Do 3pσ and 3dπ cross in OH⁸⁺?

An electron in ℝ³ has H = −½Δ − 8/r_A − 1/r_B in atomic units, with A and B fixed R apart. In ξ = (r_A+r_B)/R and η = (r_B−r_A)/R, the level 3pσ has axial angular momentum m = 0, one node in ξ and one node in η, and 3dπ has m = 1, no node in ξ and one node in η (the names are those of the united atom). Are their energies E(R) ever equal?

Bounds are rounded outwards (lower ones down, upper ones up). The column "apart by at least" and the percentage come from the printed bounds.

3pσ starts from charge 9's 3p as −9/2 − (16/5)R². 2sσ and 3pσ never cross, so at large R they end at −8 (n = 2 on A) and −32/9 (n = 3 on A), 3pσ with parabolic numbers n₁ = 1, n₂ = 1. There it is about −32/9 − 1/R.
3dπ starts from charge 9's 3d as −9/2 − (8/35)R². 2pπ and 3dπ never cross, so at large R they end at −8 (n = 2 on A) and −32/9 (n = 3 on A), 3dπ with parabolic numbers n₁ = 0, n₂ = 1. There it is about −32/9 − 1/R − 9/(16R²).
These series put 3pσ lower at small R and 3dπ lower at large R.

With E = −2p²/R², 2r_Ar_B(H−E) is the sum of X = −∂(ξ²−1)∂ + m²/(ξ²−1) + p²(ξ²−1) − 9Rξ on ξ > 1 and Y = −∂(1−η²)∂ + m²/(1−η²) + p²(1−η²) − 7Rη on |η| < 1. 3pσ pairs X's second eigenvalue α with Y's second β, and 3dπ the lowest with the second. As α + β grows with p and vanishes at the level, a level is above a trial energy exactly when its α + β > 0 there. On Laguerre and Legendre series, X and Y are diagonal plus a sum of squares. Dropping the squares beyond a cut gives exact floors under α and β, and zeroing the coefficients beyond it gives ceilings.
At R = 0.5 and p = 0.755, 3pσ has α ≤ −2.93 and β ≤ 2.90, so α + β ≤ −0.03; 3dπ has α ≥ −6.41 and β ≥ 6.45, so α + β ≥ 0.04. So 3pσ < −2(0.755/0.5)² < 3dπ.
At R = 0.8 and p = 1.195, 3pσ has α ≥ −3.51 and β ≥ 3.60, so α + β ≥ 0.09; 3dπ has α ≤ −7.18 and β ≤ 7.11, so α + β ≤ −0.07. So 3dπ < −2(1.195/0.8)² < 3pσ.
Hence they cross between 0.5 and 0.8. At 0.8, cuts at N Laguerre and L Legendre terms give:
N | L | 3dπ | 3pσ | apart by at least | time
3 | 3 | [−5.31, −4.43] | [−5.10, −4.23] | overlap | 7 ms
3 | 5 | [−4.509, −4.503] | [−4.426, −4.409] | 0.077 | 5 ms
3 | 7 | [−4.5042, −4.5039] | [−4.4109, −4.4108] | 0.093 | 6 ms

Bisecting [0.5, 0.8], with cuts that enclose each level to 1/30 of their difference before rounding:
R | 3pσ | 3dπ | lower | N, L (each the larger of the two levels')
0.6 | [−4.5316, −4.5314] | [−4.5262, −4.5261] | 3pσ | 4, 6
0.7 | [−4.471, −4.470] | [−4.519, −4.518] | 3dπ | 3, 6
0.65 | [−4.502, −4.500] | [−4.524, −4.523] | 3dπ | 3, 6
0.62 | [−4.5195, −4.5193] | [−4.5252, −4.5251] | 3dπ | 4, 6
0.61 | [−4.52541, −4.52540] | [−4.52567, −4.52566] | 3dπ | 5, 7
0.605 | [−4.5285, −4.5284] | [−4.5260, −4.5259] | 3pσ | 4, 7
0.608 | [−4.52662, −4.52661] | [−4.52579, −4.52576] | 3pσ | 4, 7
A crossing lies in [0.608, 0.61], a range of 0.33%. The product RE falls as R grows, by the virial theorem, so the energy there is between 0.61×(−4.5255)/0.608 ≥ −4.541 and 0.608×(−4.5266)/0.61 ≤ −4.511, using long cuts for 3pσ's floor at 0.61 and its ceiling at 0.608.

There, uncertified, 3pσ has kinetic energy 4.16, ⟨ξ⟩ = 2.35 and ⟨η⟩ = −0.09 in its eigenfunctions of X and Y, and 3dπ has 4.50, 2.91 and −0.05, so the slopes differ by 0.34/0.608 ≈ 0.56.

Since RE falls, on a stretch [x, y] the difference 3pσ − 3dπ is at least (y × 3pσ's floor at y − x × 3dπ's ceiling at x)/y:
on [1.446, 1.5], (1.446×4.31 − 1.5×4.13)/1.5 ≥ 0.0248;
on [1.393, 1.446], (1.393×4.33 − 1.446×4.14)/1.446 ≥ 0.0312;
on [1.342, 1.393], (1.342×4.34 − 1.393×4.16)/1.393 ≥ 0.0211;
on [1.293, 1.342], (1.293×4.36 − 1.342×4.17)/1.342 ≥ 0.0308;
on [1.246, 1.293], (1.246×4.38 − 1.293×4.19)/1.293 ≥ 0.0307;
on [1.202, 1.246], (1.202×4.39 − 1.246×4.21)/1.246 ≥ 0.0249;
on [1.16, 1.202], (1.16×4.4 − 1.202×4.22)/1.202 ≥ 0.0262;
on [0.8, 0.801], (0.8×4.504 − 0.801×4.411)/0.801 ≥ 0.0873.
With 14 more such stretches, not shown, that excludes a crossing from 0.8 to 1.5.